Frustration among nine commuting Pauli strings on four qubits

Each site has a spin ½ with Pauli matrices X, Y, Z, and a string is a product of these. Using the relations among its commuting terms, find the lowest eigenvalue E₀ of
  (a) H = −X₁X₂ + X₁X₃ − X₁X₄ + X₂X₃ − X₂X₄ + X₃X₄ − X₁X₂X₃X₄ + Z₁Y₂Y₃Z₄ + Z₁Y₂Z₃Y₄
  (b) H = 3X₁X₂ − 5X₁Y₃ − 4X₁Z₄ − 3X₂Y₃ − 3X₂Z₄ − 2Y₃Z₄ + 3Y₁Z₂Z₃Y₄ + 2Y₁Z₂X₃X₄ − 4Y₁Y₂X₃Y₄
  (c) H = 2X₁Y₂ − X₁X₃ − X₁Z₄ + Y₂X₃ − 3Y₂Z₄ − X₃Z₄ + 3Z₁X₂Z₃Y₄ + Y₁Z₂Y₃X₄ + 3Y₁X₂Z₃X₄
  (d) H = −2X₁X₂ − X₁X₃ + X₁Z₄ + 2X₂X₃ − X₂Z₄ − X₃Z₄ − 2Z₁Y₂Z₃Y₄ − Y₁Z₂Z₃Y₄ + 2Z₁Z₂Z₃X₄

(a) Give each string the sign that H favours: g₁ = X₁X₂, g₂ = −X₁X₃, g₃ = X₁X₄, g₄ = −X₂X₃, g₅ = X₂X₄, g₆ = −X₃X₄, g₇ = X₁X₂X₃X₄, g₈ = −Z₁Y₂Y₃Z₄, g₉ = −Z₁Y₂Z₃Y₄. With the projectors uₖ = (1 − gₖ)/2,
  H = −9 + 2u₁ + 2u₂ + 2u₃ + 2u₄ + 2u₅ + 2u₆ + 2u₇ + 2u₈ + 2u₉.

Where a product is −1, at least one factor is −1. Among the frustrated products are
  g₃g₄g₇ = (−X₁X₂X₃X₄)(X₁X₂X₃X₄) = −1, so u₃ + u₄ + u₇ ≥ 1
  g₆g₈g₉ = (Z₁Y₂Z₃Y₄)(−Z₁Y₂Z₃Y₄) = −1, so u₆ + u₈ + u₉ ≥ 1
With weights 2 and 2 they add up to 2u₃ + 2u₄ + 2u₆ + 2u₇ + 2u₈ + 2u₉ ≥ 4. No coefficient exceeds H's, so E₀ ≥ −9 + 4 = −5.

The strings g₁, g₂, g₃ and g₈ are independent, so some state has g₁ = g₂ = g₃ = g₈ = 1. In it
  g₄ = g₁g₂ = 1
  g₅ = g₁g₃ = 1
  g₆ = g₂g₃ = 1
  g₇ = −g₁g₂g₃ = −1
  g₉ = −g₂g₃g₈ = −1
It pays for g₇ and g₉, and has energy −9 + 2 + 2 = −5. The bounds meet, so E₀ = −5.

(b) Let g₁ = −X₁X₂, g₂ = X₁Y₃, g₃ = X₁Z₄, g₄ = X₂Y₃, g₅ = X₂Z₄, g₆ = Y₃Z₄, g₇ = −Y₁Z₂Z₃Y₄, g₈ = −Y₁Z₂X₃X₄, g₉ = Y₁Y₂X₃Y₄. Then
  H = −29 + 6u₁ + 10u₂ + 8u₃ + 6u₄ + 6u₅ + 4u₆ + 6u₇ + 4u₈ + 8u₉.

Among the frustrated products are
  g₁g₃g₅ = (−X₂Z₄)(X₂Z₄) = −1, so u₁ + u₃ + u₅ ≥ 1
  g₄g₇g₉ = (−Y₁Y₂X₃Y₄)(Y₁Y₂X₃Y₄) = −1, so u₄ + u₇ + u₉ ≥ 1
With weights 6 and 6 they add up to 6u₁ + 6u₃ + 6u₄ + 6u₅ + 6u₇ + 6u₉ ≥ 12, so E₀ ≥ −29 + 12 = −17.

The strings g₁, g₂, g₃ and g₇ are independent, so some state has g₁ = g₂ = g₃ = g₇ = 1. In it
  g₄ = −g₁g₂ = −1
  g₅ = −g₁g₃ = −1
  g₆ = g₂g₃ = 1
  g₈ = g₂g₃g₇ = 1
  g₉ = g₁g₂g₇ = 1
It pays for g₄ and g₅, and has energy −29 + 6 + 6 = −17. The bounds meet, so E₀ = −17.

(c) Let g₁ = −X₁Y₂, g₂ = X₁X₃, g₃ = X₁Z₄, g₄ = −Y₂X₃, g₅ = Y₂Z₄, g₆ = X₃Z₄, g₇ = −Z₁X₂Z₃Y₄, g₈ = −Y₁Z₂Y₃X₄, g₉ = −Y₁X₂Z₃X₄. Then
  H = −16 + 4u₁ + 2u₂ + 2u₃ + 2u₄ + 6u₅ + 2u₆ + 6u₇ + 2u₈ + 6u₉.

Among the frustrated products are
  g₁g₃g₅ = (−Y₂Z₄)(Y₂Z₄) = −1, so u₁ + u₃ + u₅ ≥ 1
  g₄g₅g₆ = (−X₃Z₄)(X₃Z₄) = −1, so u₄ + u₅ + u₆ ≥ 1
With weights 2 and 2 they add up to 2u₁ + 2u₃ + 2u₄ + 4u₅ + 2u₆ ≥ 4, so E₀ ≥ −16 + 4 = −12.

The strings g₁, g₂, g₃ and g₇ are independent, so some state has g₁ = g₂ = g₇ = 1, g₃ = −1. In it
  g₄ = g₁g₂ = 1
  g₅ = −g₁g₃ = 1
  g₆ = g₂g₃ = −1
  g₈ = −g₁g₂g₃g₇ = 1
  g₉ = −g₃g₇ = 1
It pays for g₃ and g₆, and has energy −16 + 2 + 2 = −12. The bounds meet, so E₀ = −12.

(d) Let g₁ = X₁X₂, g₂ = X₁X₃, g₃ = −X₁Z₄, g₄ = −X₂X₃, g₅ = X₂Z₄, g₆ = X₃Z₄, g₇ = Z₁Y₂Z₃Y₄, g₈ = Y₁Z₂Z₃Y₄, g₉ = −Z₁Z₂Z₃X₄. Then
  H = −13 + 4u₁ + 2u₂ + 2u₃ + 4u₄ + 2u₅ + 2u₆ + 4u₇ + 2u₈ + 4u₉.

Among the frustrated products are
  g₁g₂g₄ = (X₂X₃)(−X₂X₃) = −1, so u₁ + u₂ + u₄ ≥ 1
  g₄g₅g₆ = (−X₃Z₄)(X₃Z₄) = −1, so u₄ + u₅ + u₆ ≥ 1
With weights 2 and 2 they add up to 2u₁ + 2u₂ + 4u₄ + 2u₅ + 2u₆ ≥ 4, so E₀ ≥ −13 + 4 = −9.

The strings g₁, g₂, g₃ and g₇ are independent, so some state has g₁ = g₃ = g₇ = 1, g₂ = −1. In it
  g₄ = −g₁g₂ = 1
  g₅ = −g₁g₃ = −1
  g₆ = −g₂g₃ = 1
  g₈ = g₁g₇ = 1
  g₉ = g₁g₃g₇ = 1
It pays for g₂ and g₅, and has energy −13 + 2 + 2 = −9. The bounds meet, so E₀ = −9.